Casimir bounds for spins 1/2 and 1 on a sawtooth chain of 3 triangles

Sites 1, 7 have spin s = 1/2; sites 2…6 have spin s = 1. H = Σ J Sᵢ·Sⱼ over 9 bonds:
J = 2 on 2–3, 3–4, 4–5, 5–6
J = 1 on 1–3, 3–5, 5–7
J = −1 on 1–2, 6–7
Bound E₀, the lowest of its 972 energies, by splitting H into solvable pieces.

Bounds are rounded outwards (lower ones down, upper ones up). Gaps, the slack and its shares come from the printed numbers.

If H is a sum of pieces, E₀ is at least the sum of their lowest eigenvalues. S(A) sums the spins on the sites A, so S(A)² = Σ s(s+1) + 2Σ Sᵢ·Sⱼ. Two such spins of sizes a and b, coupled to c (written a ⊗ b → c), have S(A)·S(B) = [c(c+1) − a(a+1) − b(b+1)]/2. Images are under (1 7)(2 6)(3 5).

Minimizing each bond, E₀ ≥ −2×(1/2)×1 − 2×(1/2)×(1 + 1) − 4×2×1×(1 + 1) − 1×(1 + 1) = −21. That would need S₃·S(1,2,4,5) = −1 − 3×2 = −7, below its minimum −4.5.

A star is a site with some of its neighbours. A linear program shares the couplings among stars:
  S₃·S(1,2,4) ≥ −1×(5/2 + 1) = −3.5; likewise S₅·S(4,6,7)
  0.5 S₃·S(2,4,5) ≥ −0.5×1×(3 + 1) = −2; likewise S₅·S(3,4,6)
  0.5 S₃·S(2,4) ≥ −0.5×1×(2 + 1) = −1.5; likewise S₅·S(4,6)
  −S₁·S₂ ≥ −(1/2)×1 = −0.5; likewise S₆·S₇
Pairs in several pieces get their full J: 1 + 2×0.5 = 2 on 2–3, 3–4; 2×0.5 = 1 on 3–5 (and pairs equivalent by symmetry). So E₀ ≥ −2×3.5 − 2×2 − 2×1.5 − 2×0.5 = −15. Triangles such as S(1,2,3)² gain nothing.

S(A)², S(B)² and S(A)·S(B) commute, so mixed pieces are solvable too, bonded or not:
  S₃·S(1,2,4) + (1/5) S(1,2,4)² is least at 1 ⊗ 5/2 → 3/2: (−7/2) + (1/5)×(35/4) = −7/4 [2 images]
  (1/2) S₃·S(2,4,5) + (13/140) S(2,4,5)² is least at 1 ⊗ 2 → 1: (1/2)×(−3) + (13/140)×6 = −33/35 [2 images]
  −(13/70) S₂·S(5,6) + (13/140) S(5,6)² is least at 1 ⊗ 1 → 2: −(13/70)×1 + (13/140)×2 = 0 [2 images]
  (11/35) S₃·S(2,4) + (11/140) S(2,4)² is least at 1 ⊗ 2 → 1: (11/35)×(−3) + (11/140)×6 = −33/70 [2 images]
  −(26/35) S₄·S(2,6) + (13/70) S(2,6)² is least at 1 ⊗ 2 → 3: −(26/35)×2 + (13/70)×6 = −13/35
  −(7/5) S₁·S₂ ≥ −(7/5)×(1/2)×1 = −7/10; likewise S₆·S₇
  −(2/5) S₁·S₄ ≥ −(2/5)×(1/2)×1 = −1/5; likewise S₄·S₇
Pairs in several pieces get their full J: 2/5 − 7/5 = −1 on 1–2; 2/5 − 2/5 = 0 on 1–4; 1 + 1/2 + 11/35 + 13/70 = 2 on 2–3, 3–4; 2/5 + 13/70 + 11/70 − 26/35 = 0 on 2–4; 13/70 − 13/70 = 0 on 2–5; 13/35 − 2×13/70 = 0 on 2–6; 2×1/2 = 1 on 3–5 (and pairs equivalent by symmetry). Subtract the squares' s(s+1) terms, (169/70)×2 + (2/5)×(3/4) = 359/70. So E₀ ≥ −2×7/4 − 2×33/35 − 2×33/70 − 13/35 − 2×7/10 − 2×1/5 − 359/70 = −477/35.

Any state's mean energy bounds E₀ from above. A collinear state with 3, 5 down frustrates 3–5 and gives −4×2 − 4×0.5 + 1 = −9. In a coupled state Sᵢ acts as gᵢS(A) (projection theorem), with g = 1 at first. Joining A to B adds the energy K times the product S(A)·S(B), where K = Σ J gᵢgⱼ over the bonds between them:
  Align S(1,2) to 3/2: g = 1/3 for s = 1/2 and 2/3 for s = 1, inner bonds −1×0.5 = −0.5.
  Align S(4,6,7) to 5/2: g = 1/5 for s = 1/2 and 2/5 for s = 1, inner bonds −1×0.5 = −0.5.
  S(4,6,7) with S₅, 5/2 ⊗ 1 → 3/2: product (3.75 − 8.75 − 2)/2 = −3.5, K = 2×2×(2/5) + 1×(1/5) = 1.8, energy −6.3; g scales by (8.75 − 3.5)/3.75 = 7/5 and −2/5.
  S(1,2) with S(4,5,6,7), 3/2 ⊗ 3/2 → 3: product (12 − 3.75 − 3.75)/2 = 2.25, K = 0, energy 0; g scales by 1/2 and 1/2.
  S(1,2,4,5,6,7) with S₃, 3 ⊗ 1 → 2: product (6 − 12 − 2)/2 = −4, K = 1×(1/6) + 2×(1/3) + 2×(7/25) + 1×(−1/5) = 179/150, energy −358/75.
So E₀ ≤ −2×0.5 − 6.3 − 358/75 = −1811/150, with S = 2.

method | certified E₀ | relative gap to −12.779
9 bonds | ≥ −21.000 | 64%
+ 27 stars | ≥ −15.000 | 17%
+ 3 triangles | ≥ −15.000 | 17%
13 pieces as above | ≥ −13.629 | 6.7%
best mixed pieces found (<0.1 s) | ≥ −13.475 | 5.4%
SDP, ⟨O†O⟩ ≥ 0 for O linear in the spins (12 moments, <0.1 s) | ≥ −18.899 | 48%
SDP, O quadratic (114 moments, <0.1 s) | ≥ −12.873 | 0.74%
collinear | ≤ −9.000 | 30%
coupled | ≤ −12.073 | 5.5%
diagonalization (blocks ≤ 55, <0.1 s) | −12.780 to −12.779 | 0

Uncertified ⟨Sᵢ·Sⱼ⟩, averaged over images, in the ground state (coupled state in brackets): 0.482 (0.500) on 1–2, −0.606 (−0.683) on 1–3, −1.572 (−1.367) on 2–3, −1.197 (−1.260) on 3–4, 0.472 (0.800) on 3–5. The last split's slack, −12.779 + 13.629 = 0.85, divides among its pieces by how far their means in that state (from unrounded correlations) exceed their minima:
piece | mean | minimum | share with images
0.5 S₃·S(2,4,5) + (13/140) S(2,4,5)² | −0.739 | −33/35 | 48%
−(13/70) S₂·S(5,6) + (13/140) S(5,6)² | 0.063 | 0 | 15%
(11/35) S₃·S(2,4) + (11/140) S(2,4)² | −0.420 | −33/70 | 12%
S₃·S(1,2,4) + 0.2 S(1,2,4)² | −1.712 | −1.75 | 9%
−0.4 S₁·S₄ | −0.174 | −0.2 | 6%
−1.4 S₁·S₂ | −0.675 | −0.7 | 6%
−(26/35) S₄·S(2,6) + (13/70) S(2,6)² | −0.336 | −13/35 | 4%

Diagonalization finds S = 2 for the ground state. It puts other total spins, led by 1, above −12.294, so at least 0.485 higher.